Random springs in a harmonic edge-centred diamond lattice: the zero-point energy

Atoms of mass 1 (A) and 1/4 (B) on the infinite edge-centred diamond lattice (a B site divides each bond of a diamond lattice of A sites) have one displacement x each. An A site (1/3 of all) has 4 neighbours, and a B site has 2 neighbours. A bond costs ½K(x_i − x_j)², with K = 1. Independently, with probability 1/2, each bond has its stiffness multiplied by 3.
Bound the quantum ground-state energy per atom, e, with ħ = 1.

Bounds and ranges, including those in percent, are rounded outwards (lower ends down, upper ends up). Gaps and other percentages come from the printed bounds.

Let ξ = 1 or 3 be the factor on a bond's stiffness, so that ξ_k = ⟨ξᵏ⟩ = 2, 5, 14, 41. With D the force-constant matrix in mass-weighted coordinates, e = ½ tr √D per atom. This is 1.20973 to 1.20989 if every ξ = 1, and 2.09532 to 2.09559 if every ξ = 3. It is jointly concave in the ξ's and, as a trace norm, jointly convex in their square roots. By Jensen's inequality, the uniform crystal with ξ = 2 gives e ≤ 1.7111, and that with ξ = 1.866 ≤ ⟨√ξ⟩² gives e ≥ 1.6525. The latter is also the energy of two pure domains, up to rounding.

At most μ₀ = 1 mode per atom can have ω > 0. The moments μ_k = tr Dᵏ per atom are sums over closed walks on the springs. Staying on one has the weight K(1/m_i + 1/m_j), and stepping to another at the same atom ±K/m. Using one bond j times brings a factor ξ_j:
μ₁ = (20/3)ξ₁ = 40/3
μ₂ = (100/3)ξ₂ + (76/3)ξ₁² = 268
μ₃ = (500/3)ξ₃ + 380ξ₁ξ₂ + 8ξ₁³ = 18592/3
μ₄ = (2500/3)ξ₄ + (7600/3)ξ₁ξ₃ + 1612ξ₂² + 432ξ₁²ξ₂ + 8ξ₁⁴ = 154168

Now 2e sums ω over the modes, and μ_k sums ω²ᵏ. By Hölder's inequality, e ≤ ½√(μ₀μ₁) ≤ 1.8258 and e ≥ ½√(μ₁³/μ₂) ≥ 1.4869. Polynomials that are nonnegative for ω ≥ 0 and have no odd power beyond ω, summed over the modes, do better:
(ω − 2)²(ω − 5)²(ω² + 14ω + 59) = ω⁶ − 68ω⁴ + 2211ω² − 6860ω + 5900 ≥ 0, so 13720e ≤ 5900μ₀ + 2211μ₁ − 68μ₂ + μ₃, or e ≤ 1.7022.
ω(ω − 3)²(ω − 5)²(79ω³ + 1264ω² + 7201ω + 15360) = 79ω⁸ − 5597ω⁶ + 145549ω⁴ − 2066175ω² + 3456000ω ≥ 0, so 6912000e ≥ 2066175μ₁ − 145549μ₂ + 5597μ₃ − 79μ₄, or e ≥ 1.5985.

Such polynomials with n double roots need the moments up to μ_2n, and the best roots are Gauss nodes. The moments are exact, from an expansion in the fluctuations of ξ with the listed number of terms.
n | μ_2n/μ_(2n−1) | terms | e ≥ | e ≤ | gap/upper bound | seconds from n − 1 to n
2 | 24.9 | 115 | 1.601 | 1.701 | 5.9% | 0.003
3 | 27.0 | 547 | 1.640 | 1.681 | 2.4% | 0.004
4 | 28.3 | 2516 | 1.6544 | 1.6749 | 1.2% | 0.009
5 | 29.0 | 11288 | 1.6629 | 1.6730 | 0.60% | 0.04
6 | 29.5 | 49982 | 1.6658 | 1.6722 | 0.38% | 0.2
8 | 30.2 | 963010 | 1.66931 | 1.67154 | 0.13% | 5
In all, 1.66931 ≤ e ≤ 1.67154.

The random mixture lies 1.0% to 1.2% above two pure domains. At other probabilities, with n = 7:
probability | μ₁ | μ₂ | e ≥ | e ≤ | excess over domains
0.1 | 8 | 96.48 | 1.3010 | 1.3053 | 0.1% to 0.6%
0.25 | 10 | 157 | 1.4411 | 1.4453 | 0.6% to 1.0%
0.75 | 50/3 | 1175/3 | 1.88621 | 1.88894 | 0.6% to 0.9%
0.9 | 56/3 | 35396/75 | 2.01217 | 2.01440 | 0.2% to 0.4%